Thermal correlation of the spin-½ XYZ model on the CdSO₄ net with two types of bond at T = 16

The infinite CdSO₄ net has sites A and B in each cell (x,y,z). With a bare letter meaning cell 0, the bonds of type 1 are the translates of A–B and A–B(0,0,−1); those of type 2 are the translates of A–A(0,1,0) and B–B(1,0,0). Each site has Pauli matrices X, Y, Z, and H is the sum of −XᵢXⱼ − 2 YᵢYⱼ − 3 ZᵢZⱼ over bonds of type 1 and −(1/4) XᵢXⱼ − (1/2) YᵢYⱼ − (3/4) ZᵢZⱼ over bonds of type 2. Bound ⟨Z₁Z₂⟩, where spin 1 is on A and spin 2 is on B, in any equilibrium state at temperature T = 16 that has all of H's symmetries.

Bounds are rounded outwards (lower ones down, upper ones up), unless marked "about". Gaps come from the printed numbers.

In equilibrium no local operator a can lower the free energy, which gives the energy–entropy balance ⟨a†[H,a]⟩/T ≥ ⟨a†a⟩ ln(⟨a†a⟩/⟨aa†⟩). The right side is convex, and so at least its tangent (1 + t)⟨a†a⟩ − c⟨aa†⟩ whenever c ≥ eᵗ.

Number the nearby sites 3 = B(0,0,−1), 4 = A(0,1,0), 5 = A(0,−1,0), 6 = A(0,0,1), 7 = B(1,0,0), 8 = B(−1,0,0). Then [H, X₁] = 4iZ₁Y₂ − 6iY₁Z₂ + 4iZ₁Y₃ − 6iY₁Z₃ + iZ₁Y₄ + iZ₁Y₅ − (3/2)iY₁Z₄ − (3/2)iY₁Z₅ and [H, Z₁] = 2iY₁X₂ − 4iX₁Y₂ + 2iY₁X₃ − 4iX₁Y₃ + (1/2)iY₁X₄ + (1/2)iY₁X₅ − iX₁Y₄ − iX₁Y₅, and so on. Symmetry, with complex conjugation, reduces the averages needed below to m₁ = ⟨Z₁Z₂⟩, m₂ = ⟨X₁X₂⟩, m₃ = ⟨Y₁Y₂⟩, m₄ = ⟨Y₁Y₄⟩, m₅ = ⟨Z₁Z₄⟩, m₆ = ⟨Z₂Z₃⟩, m₇ = ⟨Z₂Z₄⟩, m₈ = ⟨X₁X₄⟩, m₉ = ⟨Y₂Y₃⟩, m₁₀ = ⟨Y₂Y₄⟩, m₁₁ = ⟨X₂X₃⟩ and m₁₂ = ⟨X₂X₄⟩. Each inequality is scaled to whole numbers.

For a lower bound:
a = X₁X₂ − Y₁Y₂ has ⟨a†a⟩ = 2 + 2m₁, ⟨aa†⟩ = 2 + 2m₁ and ⟨a†[H,a]⟩ = 24m₁ + 4m₂ + 8m₃ + 4m₄ + 12m₅ + 24m₆ + 12m₇ + 2m₈, and with t = 0, c = 1 gives 12m₁ + 2m₂ + 4m₃ + 2m₄ + 6m₅ + 12m₆ + 6m₇ + m₈ ≥ 0.
a = −iY₂ + X₁Z₂ + iY₁ − Z₁X₂ has ⟨a†a⟩ = 4 − 4m₁ − 4m₂ − 4m₃, ⟨aa†⟩ = 4 + 4m₁ + 4m₂ − 4m₃ and ⟨a†[H,a]⟩ = −32 + 56m₁ + 40m₂ + 48m₃ + 8m₄ + 12m₅ − 24m₆ − 12m₇ + 4m₈ − 16m₉ − 8m₁₀ − 8m₁₁ − 4m₁₂, and with t = 0, c = 1 gives −8 + 46m₁ + 42m₂ + 12m₃ + 2m₄ + 3m₅ − 6m₆ − 3m₇ + m₈ − 4m₉ − 2m₁₀ − 2m₁₁ − m₁₂ ≥ 0.
a = −iY₂ − X₁Z₂ − iY₁ − Z₁X₂ has ⟨a†a⟩ = 4 − 4m₁ + 4m₂ + 4m₃, ⟨aa†⟩ = 4 + 4m₁ − 4m₂ + 4m₃ and ⟨a†[H,a]⟩ = −16 + 40m₁ − 8m₂ + 8m₄ + 12m₅ − 24m₆ − 12m₇ + 4m₈ + 16m₉ + 8m₁₀ + 8m₁₁ + 4m₁₂, and with t = 1/4, c = 9/7 gives −24 + 354m₁ − 298m₂ + 4m₃ + 14m₄ + 21m₅ − 42m₆ − 21m₇ + 7m₈ + 28m₉ + 14m₁₀ + 14m₁₁ + 7m₁₂ ≥ 0.
a = X₂ + X₁ + iY₁Z₂ + iZ₁Y₂ has ⟨a†a⟩ = 4 − 4m₁ + 4m₂ + 4m₃, ⟨aa†⟩ = 4 + 4m₁ + 4m₂ − 4m₃ and ⟨a†[H,a]⟩ = −8 + 32m₁ + 8m₃ + 8m₄ + 12m₅ − 24m₆ − 12m₇ + 4m₈ + 16m₉ + 8m₁₀ + 8m₁₁ + 4m₁₂, and with t = 1/2, c = 5/3 gives 2 + 176m₁ + 8m₂ − 146m₃ + 6m₄ + 9m₅ − 18m₆ − 9m₇ + 3m₈ + 12m₉ + 6m₁₀ + 6m₁₁ + 3m₁₂ ≥ 0.
The positive operator (1 − X₁X₄)(1 − Y₁Y₄) gives 1 − m₄ − m₅ − m₈ ≥ 0.
Added with weights 31, 26, 4, 3, 93, these make −205 + 3512m₁ − 14m₂ + 14m₃ + 95m₄ + 282m₅ − 6m₆ − 3m₇ + m₈ + 44m₉ + 22m₁₀ + 22m₁₁ + 11m₁₂ ≥ 0. As no m exceeds 1 in size, m₁ ≥ −309/3512, about −0.088.

For an upper bound:
a = X₁X₂ + Y₁Y₂ has ⟨a†a⟩ = 2 − 2m₁, ⟨aa†⟩ = 2 − 2m₁ and ⟨a†[H,a]⟩ = 24m₁ + 4m₂ + 8m₃ + 4m₄ + 12m₅ − 24m₆ − 12m₇ + 2m₈, and with t = 0, c = 1 gives 12m₁ + 2m₂ + 4m₃ + 2m₄ + 6m₅ − 12m₆ − 6m₇ + m₈ ≥ 0.
a = X₂ − X₁ + iY₁Z₂ − iZ₁Y₂ has ⟨a†a⟩ = 4 + 4m₁ − 4m₂ + 4m₃, ⟨aa†⟩ = 4 − 4m₁ − 4m₂ − 4m₃ and ⟨a†[H,a]⟩ = 40 + 64m₁ − 32m₂ + 56m₃ + 8m₄ + 12m₅ + 24m₆ + 12m₇ + 4m₈ + 16m₉ + 8m₁₀ − 8m₁₁ − 4m₁₂, and with t = 1, c = 11/4 gives 22 − 60m₁ − 20m₂ − 62m₃ + 2m₄ + 3m₅ + 6m₆ + 3m₇ + m₈ + 4m₉ + 2m₁₀ − 2m₁₁ − m₁₂ ≥ 0.
a = −iY₂ + X₁Z₂ − iY₁ + Z₁X₂ has ⟨a†a⟩ = 4 + 4m₁ − 4m₂ + 4m₃, ⟨aa†⟩ = 4 − 4m₁ + 4m₂ + 4m₃ and ⟨a†[H,a]⟩ = 16 + 40m₁ − 8m₂ + 32m₃ + 8m₄ + 12m₅ + 24m₆ + 12m₇ + 4m₈ + 16m₉ + 8m₁₀ − 8m₁₁ − 4m₁₂, and with t = 1, c = 11/4 gives 16 − 66m₁ + 74m₂ + 20m₃ + 2m₄ + 3m₅ + 6m₆ + 3m₇ + m₈ + 4m₉ + 2m₁₀ − 2m₁₁ − m₁₂ ≥ 0.
a = −iY₂ − X₁Z₂ + iY₁ + Z₁X₂ has ⟨a†a⟩ = 4 + 4m₁ + 4m₂ − 4m₃, ⟨aa†⟩ = 4 − 4m₁ − 4m₂ − 4m₃ and ⟨a†[H,a]⟩ = 32 + 56m₁ + 40m₂ − 16m₃ + 8m₄ + 12m₅ + 24m₆ + 12m₇ + 4m₈ − 16m₉ − 8m₁₀ + 8m₁₁ + 4m₁₂, and with t = 1, c = 11/4 gives 20 − 62m₁ − 66m₂ − 16m₃ + 2m₄ + 3m₅ + 6m₆ + 3m₇ + m₈ − 4m₉ − 2m₁₀ + 2m₁₁ + m₁₂ ≥ 0.
The positive operator (1 − X₁X₄)(1 − Y₁Y₄) gives 1 − m₄ − m₅ − m₈ ≥ 0.
Added with weights 10, 1, 9, 10, 29, these make 395 − 1154m₁ + 6m₂ − 2m₃ + 31m₄ + 91m₅ + m₈ ≥ 0. As no m exceeds 1 in size, m₁ ≤ 263/577, about 0.456.

Imposing this for every a on k connected sites, at 12 equally spaced t up to ±0.6875, with stationarity and positive density matrices on k + 1 sites, is a semidefinite program. Gaps are relative to a 14-site cluster's uncertified 0.18.
k | shapes of k sites | unknown averages | m₁ ≥ | m₁ ≤ | gap | time
1 | 1 | 6 | −0.611 | 1.000 | 895% | 0.1 s
2 | 2 | 15 | 0.078 | 0.322 | 136% | 0.3 s
3 | 3 | 183 | 0.127 | 0.251 | 69% | 7 s

At k = 3, the range is [−1.000, 1.000] without the balance inequalities, [0.126, 0.520] with only the negative t, [0.110, 0.252] with only the positive t, and [0.126, 0.256] with four t up to ±0.5625. Leaving out stationarity changes neither end by as much as 0.001. At other temperatures, with the t spaced to suit, it is [0.043, 0.050] at T = 64, [0.078, 0.106] at T = 32, [0.159, 0.575] at T = 8 and [0.124, 0.906] at T = 4.